Raising a lower bound with batches of operators: one O–H σ bond and one O–O σ bond of the hydroperoxide ion with its O2–O1–H angle at 125°

The hydroperoxide ion (HO₂⁻, SMILES O[O-], with its heavy atoms numbered from the left), with its O2–O1–H angle set to 125°. Bond lengths in Å: O1–O2 1.46; O1–H 0.96. We keep 4 electrons in 4 atom-centred combinations of RHF/cc-pVDZ orbitals, and freeze the other 14. They are 1 = sp(O1→O2), 2 = p(O2→O1), 3 = sp(O1→H), 4 = s(H).

Let a_p and b_p remove an up and a down electron from orbital p, and E_pq = a_p†a_q + b_p†b_q. Then H = Σ h_pq E_pq + ½ Σ (pq|rs) (E_pq E_rs − δ_qr E_ps) is defined by these rounded integrals, with h_pq = h_qp and (pq|rs) = (qp|rs) = (rs|pq). Any others are set to zero. That can drop small repulsion integrals, apart from their mean field, which we add to h. With that and the rounding, this H is only a model of the active space. Energies are in millihartree.
h11 = −2339, h22 = −1287, h33 = −2399, h44 = −1421, h12 = −373, h13 = −244, h14 = −102, h23 = −11, h24 = −39, h34 = −463
(11|11) = 981, (11|22) = 489, (11|33) = 805, (11|44) = 416, (22|22) = 908, (22|33) = 366, (22|44) = 254, (33|33) = 1071, (33|44) = 545, (44|44) = 752
(12|12) = 13, (13|13) = 72, (14|14) = 8, (23|23) = 2, (34|34) = 21
(11|12) = 15, (11|13) = 27, (11|14) = 35, (11|23) = 5, (11|24) = −4, (11|34) = −25, (22|12) = −4, (22|14) = 22, (22|23) = −10, (22|24) = −16, (22|34) = −9, (33|12) = −8, (33|13) = 30, (33|14) = 15, (33|23) = 19, (33|24) = −3, (33|34) = −2, (44|12) = 2, (44|13) = 19, (44|14) = −18, (44|23) = 9, (44|24) = −3, (44|34) = 42
(12|13) = 3, (12|14) = 2, (12|23) = −2, (12|34) = 2, (13|14) = −4, (13|23) = −3, (13|34) = 9, (14|34) = −4

E₀ is the lowest energy of this finite-basis H for 4 electrons with total spin 0. ⟨H⟩ is linear in the moments γ_pq = ⟨E_pq⟩ and Γ(pq|rs) = ⟨E_pq E_rs⟩ − δ_qr γ_ps, the spin-free one- and two-electron reduced density matrices (RDMs). As H is real, we can take the state to be real, with γ_pq = γ_qp and Γ(pq|rs) = Γ(rs|pq) = Γ(qp|sr). Minimizing ⟨H⟩ over all values of the moments that meet a chosen set of necessary conditions is a semidefinite program, and gives a lower bound (the variational 2-RDM method, or bootstrap).

Our operators are the excitations E_pq, the triplet excitations M_pq = √6 b_p†a_q, the singlet pairs S_pq = b_q a_p + b_p a_q, the triplet pairs T_pq = √6 a_q a_p, the hole pairs S† and T†, and c_p = √2 a_p and c†. The square roots only clear fractions. Averaging a state over all directions of its spin leaves γ and Γ unchanged, so we always do so, for trial states too. Then γ and Γ determine the averages of our operators' products, through ⟨a_p†a_q⟩ = γ_pq/2, ⟨a_p†b_r†b_s a_q⟩ = [2Γ(pq|rs) + Γ(ps|rq)]/6 and ⟨a_p†a_r†a_s a_q⟩ = [Γ(pq|rs) − Γ(ps|rq)]/6, and the same with a and b exchanged.

The N-representability conditions that we impose are:
- Sum rules, two for the number of electrons and one for the total spin: Σ γ_pp = 4, Σ_r Γ(pq|rr) = 3γ_pq and Σ_r Γ(pr|rq) = 0.
- The square O†O has ⟨O†O⟩ ≥ 0 for every real combination O of the operators in a chosen basis, so that their moment matrix ⟨A†B⟩ is positive semidefinite. It has a block for each type of operator, and the constant 1 counts as type E. Complete blocks give the P (S, T), Q (S†, T†) and G (E, M) conditions.

For a cubic operator O, the three-body terms cancel in the anticommutator {O†, O} = O†O + OO†, which we take as its square. So ⟨{O†, O}⟩ ≥ 0 is one more condition on the same moments (Erdahl). Cubic operators in the basis get blocks of their own, with entries ⟨{A†, B}⟩. The blocks Ec and Ma hold the products E_pq c_r (spin 1/2) and M_pq a_r (spin 3/2), and if complete they give the T2 condition. Sc and Ta hold S_pq c_r (spin 1/2) and T_pq a_r (spin 3/2), and give T1. Not all are independent, as S_pq c_r + S_qr c_p + S_rp c_q = 0.

This H is small enough to diagonalize, so we do that first. To make a trial state, we take the main kets of the exact lowest state, and optimize and round their amplitudes. This trial state, which we don't normalize, gives an upper bound. In its kets, pq creates the singlet pair a_p†b_q† + a_q†b_p†, and pp creates a_p†b_p†.
ψ = 500|11 33⟩ + 494|12 33⟩ + 482|11 34⟩ + 427|12 34⟩ + 314|11 44⟩ + 281|22 33⟩ + 243|12 44⟩ + 214|22 34⟩ + 109|22 44⟩ − 90|11 23⟩ − 80|11 24⟩ + 38|13 22⟩ + 32|14 22⟩ − 16|24 33⟩ − 15|14 33⟩ − 15|33 44⟩ + 10|13 24⟩ − 7|11 22⟩ − 4|13 44⟩
Its energy is U ≈ −6042.780, and its correlation energy, counted from the determinant of its most occupied natural orbitals, is 47. The orbitals hold 1.28, 0.73, 1.24 and 0.74 electrons, each rounded separately. By the gap we mean U minus the lower bound, and by a gain or loss a rise or fall of the lower bound. We also use E₀ to judge our progress and decide when to stop.

We start with every linear and quadratic operator in the basis. The bound is then −6043.543.

For a large molecule, one solve for each operator is too slow, so here we add batches of up to 4. A candidate is an operator or small group that would give its block a negative eigenvalue at the minimizer, and its square is that of the lowest eigenvector. In each round we shortlist up to 80 candidates, by cheap estimates that use ψ. Choices are made before rounding, and ties or very near ties are broken arbitrarily. Gains, losses and computed bounds follow from the rounded gaps, so a very small gain or loss shows as zero. Moments, matrix entries, weights and other diagnostics are each rounded from unrounded values, so they can disagree in the last digits, or show as zero when small. Numbers are computed in floating point unless they are called proved. Proved bounds are rounded outwards, and the windows between them come from the printed numbers, as do percentages. By the minimizer we mean the optimal moments, taken near their analytic centre if they aren't unique.

If a square averages to −v at the minimizer, forcing it up to zero should raise the bound by about kv²/2, where k is its stiffness. A new operator often gains more than that, since it allows other squares too. One extra solve gives the stiffness of every square: 1/k = gᵀ(∇²Φ)⁻¹g, where g is the gradient of that average with respect to the independent moments, and Φ = −μ Σ log det is the interior-point solver's barrier, summed over the blocks and scalar inequalities, at the central path's point with μ = gap/200.

Candidates can overlap, if they push the minimizer the same way. With C_ij = g_iᵀ(∇²Φ)⁻¹g_j, the overlap of two is C_ij/√(C_ii C_jj), and a batch's joint estimate is the maximum of w·v − wᵀCw/2 over weights w ≥ 0. We fill batches in several ways: by violation per operator, by estimate per operator, by whatever adds most to the joint estimate per operator, and by estimate within each of the two most promising blocks, if that gives a full batch that is new. To offset the factors √6, we divide the violations in blocks Ma and Ta by 1.5 before comparing them. We then solve again for each batch and keep the best. The gains of single candidates and pairs are shown only for comparison, and the pairs are mostly those with the lowest and highest overlaps.

The dual solution is a certificate: it writes ⟨H⟩ as the bound plus nonnegative terms, such as weighted squares. A term's slack is its value in ψ, so the slacks add up to the gap and show where the bound, or ψ, falls short. In a tight certificate, an operator's square can therefore have a large weight only if the operator nearly annihilates ψ. A certificate's split into squares isn't unique, so squares that we quote in different places can come from different splits.

Round 1. The gap is 0.763.
Terms with most slack, taking at most one from each block: the square of E33 + 0.86 E44 + 0.3 E13 − 2.08 + … with weight 507 has 0.21; the square of M11 + 0.67 M22 − 0.55 M33 + 0.5 M34 + … with weight 58 has 0.15.
The candidates in any of the batches:
add | lowest eigenvector of the enlarged matrix | eigenvalue −v | eigenvector's square in ψ | k | kv²/2 | gain
M12a3, M23a4, M41a4, M42a3 | M23a4 − 0.2 M42a3 + 0.2 M41a4 + 0.08 M12a3 | −0.0013 | 0.0013 | 19000 | 0.016 | 0.016
S13c2, S22c1, S24c3, S44c1 | 0.9 S22c1 − 0.4 S24c3 − 0.2 S44c1 + 0.2 S13c2 | −0.0026 | 0.0011 | 15000 | 0.051 | 0.061
Some pairs of them:
one | other | overlap | gain from both
M12a3, M23a4, M41a4, M42a3 | S13c2, S22c1, S24c3, S44c1 | 0.94 | 0.061
The batches:
filled by | candidates | sum of estimates | joint estimate | gain
most violated | S13c2, S22c1, S24c3, S44c1 | 0.051 | 0.054 | 0.061
highest estimates | S13c2, S22c1, S24c3, S44c1 | 0.051 | 0.054 | 0.061
best joint estimate | S13c2, S22c1, S24c3, S44c1 | 0.051 | 0.054 | 0.061
block Ma only | M12a3, M23a4, M41a4, M42a3 | 0.016 | 0.015 | 0.016
We keep S13c2, S22c1, S24c3 and S44c1. To see why S24c3 and S44c1 go together, note that (S24c3)†|11 34⟩ = −0.5 (S44c1)†|12 33⟩. These kets have amplitudes 482 and 494 in ψ, so they cancel in the adjoint of S24c3 + 0.49 S44c1. Its square averages to 0.044 in ψ, against 0.55 for S24c3 alone. The new certificate has S44c1 in the square of S22c1 − 0.33 S24c3 − 0.17 S44c1 + 0.16 S13c2, with weight 43.

Round 2. The gap is 0.702.
The candidates in any of the batches:
add | eigenvector | −v | in ψ | k | kv²/2 | gain
S11c2, S11c3, S33c1, S34c1 | 0.5 S11c2 − 0.5 S44c1 + 0.4 S33c1 − 0.4 S22c1 + … | −0.0050 | 0.00045 | 3900 | 0.049 | 0.073
S11c4 | 0.9 S22c1 − 0.3 S24c3 − 0.2 S44c1 − 0.1 S11c4 + … | −0.00071 | 0.00050 | 52000 | 0.013 | 0.024
S22c4, S23c4 | 0.7 S24c3 − 0.5 S22c1 − 0.4 S23c4 + 0.1 S44c1 + … | −0.0022 | 0.00031 | 42000 | 0.10 | 0.169
S24c1 | S22c1 − 0.2 S24c3 + 0.1 S13c2 + 0.04 S24c1 + … | −0.00047 | 0.00025 | 280000 | 0.031 | 0.025
S34c2 | 0.9 S22c1 − 0.4 S24c3 + 0.2 S13c2 − 0.1 S34c2 + … | −0.00059 | 0.00044 | 280000 | 0.049 | 0.037
Some pairs of them:
one | other | overlap | gain from both
S11c4 | S22c4, S23c4 | −0.32 | 0.172
S11c4 | S24c1 | 0.44 | 0.029
S22c4, S23c4 | S34c2 | −0.05 | 0.169
S24c1 | S34c2 | 0.76 | 0.037
The batches:
filled by | candidates | sum of estimates | joint estimate | gain
most violated | S11c2, S11c3, S33c1, S34c1 | 0.049 | 0.049 | 0.073
highest estimates | S22c4, S23c4; S34c2; S24c1 | 0.180 | 0.17 | 0.174
best joint estimate | S22c4, S23c4; S24c1; S11c4 | 0.144 | 0.19 | 0.193
We keep S11c4, S22c4, S23c4 and S24c1.

Round 3. The gap is 0.509.
The candidates in any of the batches:
add | eigenvector | −v | in ψ | k | kv²/2 | gain
S14c3, S33c1 | 0.5 S22c1 + 0.5 S44c1 − 0.4 S33c1 − 0.4 S14c3 + … | −0.0064 | 0.00075 | 6100 | 0.12 | 0.136
S23c1 | 0.9 S22c1 − 0.3 S24c3 − 0.1 S44c1 + 0.1 S23c1 + … | −0.00028 | 0.000070 | 250000 | 0.010 | 0.018
S33c4 | 0.7 S33c4 + 0.4 S11c4 − 0.3 S22c4 + 0.3 S24c1 + … | −0.0039 | 0.00055 | 8000 | 0.061 | 0.049
S44c3 | 0.5 S44c3 + 0.5 S11c4 + 0.4 S13c2 + 0.3 S24c1 + … | −0.0020 | 0.00013 | 22000 | 0.044 | 0.047
Some pairs of them:
one | other | overlap | gain from both
S14c3, S33c1 | S23c1 | −0.36 | 0.152
S14c3, S33c1 | S33c4 | 0.31 | 0.151
S23c1 | S44c3 | −0.01 | 0.078
The batches:
filled by | candidates | sum of estimates | joint estimate | gain
most violated | S33c4; S14c3, S33c1; S44c3 | 0.225 | 0.23 | 0.190
highest estimates | S14c3, S33c1; S33c4; S44c3 | 0.225 | 0.23 | 0.190
best joint estimate | S14c3, S33c1; S44c3; S23c1 | 0.174 | 0.27 | 0.181
We keep S14c3, S33c1, S33c4 and S44c3. Note that S44c1|11 44⟩ = S33c1|11 33⟩. These kets have amplitudes 314 and 500 in ψ, so they cancel in S44c1 − 0.63 S33c1. Its square averages to 0.57 in ψ, against 1.6 for S44c1 alone. The new certificate has S33c1 in the square of S23c4 + 0.85 S44c1 − 0.74 S14c3 − 0.71 S33c1 + …, with weight 14, and its cross terms with S33c1 supply −30 of the coefficient −50 of Γ(11|34) in ⟨H⟩.

Round 4. The gap is 0.319.
Slack in each block or other part of the certificate, leaving out any that rounds to zero: E 0.203, M 0.039, S 0.011, S† 0.007, T 0.003, T† 0.003, Sc 0.053.
Terms with most slack: the square of E11 + 0.8 E33 − 0.5 E12 − 1.87 + … with weight 382 has 0.14; the square of S22c1 + 0.98 S23c4 − 0.9 S24c3 + 0.5 S44c1 + … with weight 29 has 0.045; the square of M33 − 0.73 M34 + 0.54 M12 + 0.53 M22 + … with weight 66 has 0.030.
The candidates in any of the batches:
add | eigenvector | −v | in ψ | k | kv²/2 | gain
S11c2 | 0.6 S11c2 − 0.5 S44c1 + 0.4 S14c3 + 0.3 S33c1 + … | −0.0026 | 0.00012 | 16000 | 0.054 | 0.081
S11c3 | 0.5 S33c4 − 0.5 S44c3 + 0.3 S23c4 + 0.1 S11c3 + … | −0.0011 | 0.00012 | 62000 | 0.038 | 0.044
S14c2, S44c2 | 0.5 S14c2 + 0.4 S22c1 + 0.4 S11c4 + 0.4 S13c2 + … | −0.0023 | 0.00008 | 23000 | 0.061 | 0.103
S22c3 | 0.4 S24c1 + 0.4 S23c4 + 0.3 S44c1 + 0.2 S22c3 + … | −0.0010 | 0.00009 | 140000 | 0.070 | 0.066
S33c2 | 0.6 S14c3 − 0.5 S44c1 + 0.4 S33c1 + 0.1 S33c2 + … | −0.0010 | 0.00010 | 94000 | 0.047 | 0.043
S44c2 | 0.5 S22c1 − 0.4 S14c3 + 0.4 S44c1 − 0.09 S44c2 + … | −0.0013 | 0.00017 | 75000 | 0.063 | 0.056
Some pairs of them:
one | other | overlap | gain from both
S11c2 | S33c2 | 0.03 | 0.093
S11c3 | S22c3 | 0.73 | 0.072
S14c2, S44c2 | S22c3 | 0.02 | 0.155
S33c2 | S44c2 | 0.88 | 0.123
The batches:
filled by | candidates | sum of estimates | joint estimate | gain
most violated | S11c2; S44c2; S11c3; S33c2 | 0.202 | 0.11 | 0.159
highest estimates | S22c3; S44c2; S11c2; S33c2 | 0.234 | 0.12 | 0.152
best joint estimate | S22c3; S14c2, S44c2; S33c2 | 0.178 | 0.14 | 0.186
We keep S14c2, S22c3, S33c2 and S44c2. Note that (S33c2)†|11 44⟩ = (S44c2)†|11 33⟩. These kets have amplitudes 314 and 500 in ψ, so they cancel in the adjoint of S33c2 − 0.63 S44c2. Its square averages to 0.60 in ψ, against 1.7 for S33c2 alone. The new certificate has S44c2 in the square of S44c3 + 0.64 S23c4 + 0.64 S33c2 − 0.61 S44c2 + 0.51 S24c3 + …, with weight 26, and its cross terms with S44c2 supply 73 of the coefficient 84 of Γ(34|44) in ⟨H⟩.

With 16 operators added, the bound is −6042.913 and the gap is 0.133. We stop here, because we find too few candidates to choose between batches.

To judge what completing one block would gain, we can add up kv²/2 over the negative eigenvectors that it would have at the last minimizer:
block | lowest eigenvalue | Σ kv²/2 | gain
Ec | −0.00088 | 0.14 | 0.129
Ma | −0.00085 | 0.039 | 0.056
Sc | −0.0011 | 0.039 | 0.056
Ta | 0 | 0 | 0.000
Completing every cubic block would leave a gap of 0.004.

The sum-of-squares certificate for the conditions that we chose, rounded to rational numbers and verified in exact arithmetic, proves E₀ ≥ −6042.914. These are some of its main squares:
weight | operator | slack
113 | M33 − 0.81 M34 + 0.45 M43 + 0.44 M22 + … | 0.009
130 | S22c1 + 0.2 S13c2 − 0.12 S23c4 − 0.1 S33c4 + … | 0.001
83 | S44c3 + 0.45 S23c4 + 0.32 S33c4 + 0.31 S14c3 + … | 0.001
60 | S11c4 + 0.79 S13c2 − 0.55 S22c4 + 0.54 S24c1 + … | 0.003
34 | S23c4 + 0.89 S44c1 − 0.64 S33c1 − 0.63 S14c3 + … | 0.001
17 | S24c3 − 0.76 S24c1 + 0.6 S33c2 − 0.59 S44c2 + … | 0.0004
Note that (S23c4)†|11 34⟩ = −0.5 (S44c1)†|12 33⟩. These kets have amplitudes 482 and 494 in ψ, so they cancel in the adjoint of S23c4 + 0.49 S44c1. Its square averages to 0.076 in ψ, against 0.60 for S23c4 alone.

With the trial state, we have proved −6042.914 ≤ E₀ ≤ −6042.780, a window of 0.134, or 0.29% of ψ's correlation energy. Our earlier diagonalization gave E₀ ≈ −6042.785, so the lower bound is off by 0.129 and the upper by 0.005.